Second-order bounds on the occupation of π₄ in boroxine

Boroxine, B₃H₃O₃, is the planar ring O–BH–O–BH–O–BH, numbered 1 to 6 in that order. The ring atoms lie on a circle in the yz plane, with z pointing from its centre to O1 and numbers increasing from +z towards +y, and outside bonds are radial. Its bonds, and their symmetric copies, are O1–B2 = 1.37 and B–H = 1.19 Å. Ĥ is the Coulomb Hamiltonian of 6 π electrons (36 more are frozen) in 6 orbitals: π₁² π₂² π₃² of Hartree–Fock (RHF) in cc-pVDZ, and the 3 virtual π combinations closest to the STO-3G space. Its rounded integrals define a finite-basis problem, not the continuum one. Energies are in Eh, with totals counted from E(RHF) = −300.708 Eh. The Fock levels are π₁ −0.640, π₂ −0.544, π₃ −0.544, π₄ 0.231, π₅ 0.231 and π₆ 0.352. Percentages are uncertified weights of vectors in excitations i → a of the RHF determinant (only the largest are listed).

ψ is the lowest of 95 ¹A₁ states (in C₂v), and A is the occupation of π₄, the number of electrons in that orbital. Operators are projected on these states. Enclose ⟨A⟩ in ψ with a width quadratic in the error of the trial states φ: the normalized Møller–Plesset wavefunctions through a given order. A sharp floor under the second level may be used. Bounds are rounded outwards. Widths are taken from the printed bounds; other table entries, intermediate steps and diagnostics use unrounded values.

As exceptions, shares of the width and ratios quoted in the text come from the printed numbers. The bound s on the sine of φ's angle to ψ is rounded up.

The one-electron matrix of A has the rounded eigenvalues 0 (×5), 1. Filling the unrounded ones from either end with 3 pairs gives A₋ = 0 ≤ A ≤ A₊ = 2. The second ¹A₁ level (42% π₃ → π₅), rounded down, is β = 0.461. A verified Cholesky factorization of Ĥ − β plus a rank-one term proves that only ψ lies below it (this step needs the whole matrix, and is not timed below). Let E and a be the means in φ, r = (Ĥ − E)φ, σ = ‖r‖ and f = (A − a)φ. By Temple and Eckart, the sine of φ's angle to ψ is at most s = σ/√(σ² + (β − E)²).

For x ⊥ φ, subtracting [Ĥ, |x⟩⟨φ| − |φ⟩⟨x|] from A leaves ⟨A⟩ unchanged since ψ is an eigenstate (the hypervirial theorem). In φ, the mean becomes a′ = a − 2⟨r, x⟩ and the spread ρ = ‖f − Kx‖, where K is Ĥ − E projected off φ. Splitting ψ along and across φ then puts ⟨A⟩ between a′ ∓ 2sρ + s²(A∓ − a′ ∓ 2σ‖x‖), and solving Kx ≈ f removes the term linear in s.

Order 2 has E = −0.0160 and σ = 0.01984, so s = 0.01984/√(0.01984² + 0.4770²) ≈ 0.0416. It has a = 0.00551, ‖f‖ = 0.08844 and ⟨r, f⟩ = −0.000828. On f, K has mean 1.2397 and root mean square 1.2962, so the best multiple is x = (1.2397/1.2962²) f = 0.738 f, with ρ = 0.08844×√(1 − (1.2397/1.2962)²) ≈ 0.0258. With x minimizing ρ among m vectors f, Kf, …:
m | ms | ρ | ‖x‖ | a′ | 2sρ | lower | upper
0 | – | 0.0884 | 0 | 0.00551 | 0.00735 | A₋ | 0.017
1 | 0.8 | 0.0258 | 0.0653 | 0.00673 | 0.00215 | 0.0045 | 0.0124
2 | 3 | 0.0128 | 0.0805 | 0.00744 | 0.00107 | 0.0063 | 0.0120
4 | 6 | 0.00248 | 0.0921 | 0.00782 | 0.000206 | 0.0075 | 0.0115
8 | 8 | 5.14×10⁻⁵ | 0.0930 | 0.00784 | 4.27×10⁻⁶ | 0.0078 | 0.0113

At m = 4 the bounds are 0.00782 − 0.000206 − 0.00173×(0.008 + 0.0037) and 0.00782 + 0.000206 + 0.00173×(1.992 + 0.0037). The two terms in ρ are then 10% of the width. The last x is 25% π₂² → π₄², 24% π₂ → π₄ and 18% π₂ π₃ → π₄ π₅, and its largest contributions to a′ − a are 0.00070 (π₂ π₃ → π₄ π₅), 0.00042 (π₂ → π₄) and 0.00034 (π₁ π₂ → π₄ π₆).

Diagonalization gives 0.008385, from which these errors are counted. Each row uses the first m within 15% of its best width, and the last column divides its width by 0.00839, the distance from RHF's 0 to the uncertified true 0.00839 (A₋ or A₊ marks a bound no better than that):
φ | dimension | σ | s | error of a | of the last a′ | width at m = 0 | m used | lower | upper | relative width
RHF | 1 | 0.145 | 0.300 | −0.0084 | −0.0084 | 0.18 | 0 | A₋ | 0.18 | 21
order 1 | 31 | 0.0410 | 0.0860 | −0.0046 | −0.0018 | 0.032 | 4 | 0.005 | 0.022 | 2.0
order 2 | 89 | 0.0198 | 0.0416 | −0.0029 | −0.00055 | 0.017 | 4 | 0.0075 | 0.0115 | 0.48
order 3 | 95 | 0.0107 | 0.0224 | −0.0017 | −0.00017 | 0.0098 | 8 | 0.0082 | 0.0093 | 0.13
order 4 | 95 | 0.00596 | 0.0125 | −0.00096 | −5.3×10⁻⁵ | 0.0054 | 8 | 0.00832 | 0.00865 | 0.039
order 6 | 95 | 0.00192 | 0.00403 | −0.00030 | −5.3×10⁻⁶ | 0.0018 | 8 | 0.008379 | 0.008413 | 0.0041

For RHF the commutator gains less than 15%. From order 1 to order 6, s falls 21-fold, the plain width 18-fold and the corrected one 500-fold. The largest changes of occupation from RHF are π₂ −0.011, π₃ −0.011, π₄ +0.008, π₅ +0.008 and π₆ +0.013 (uncertified).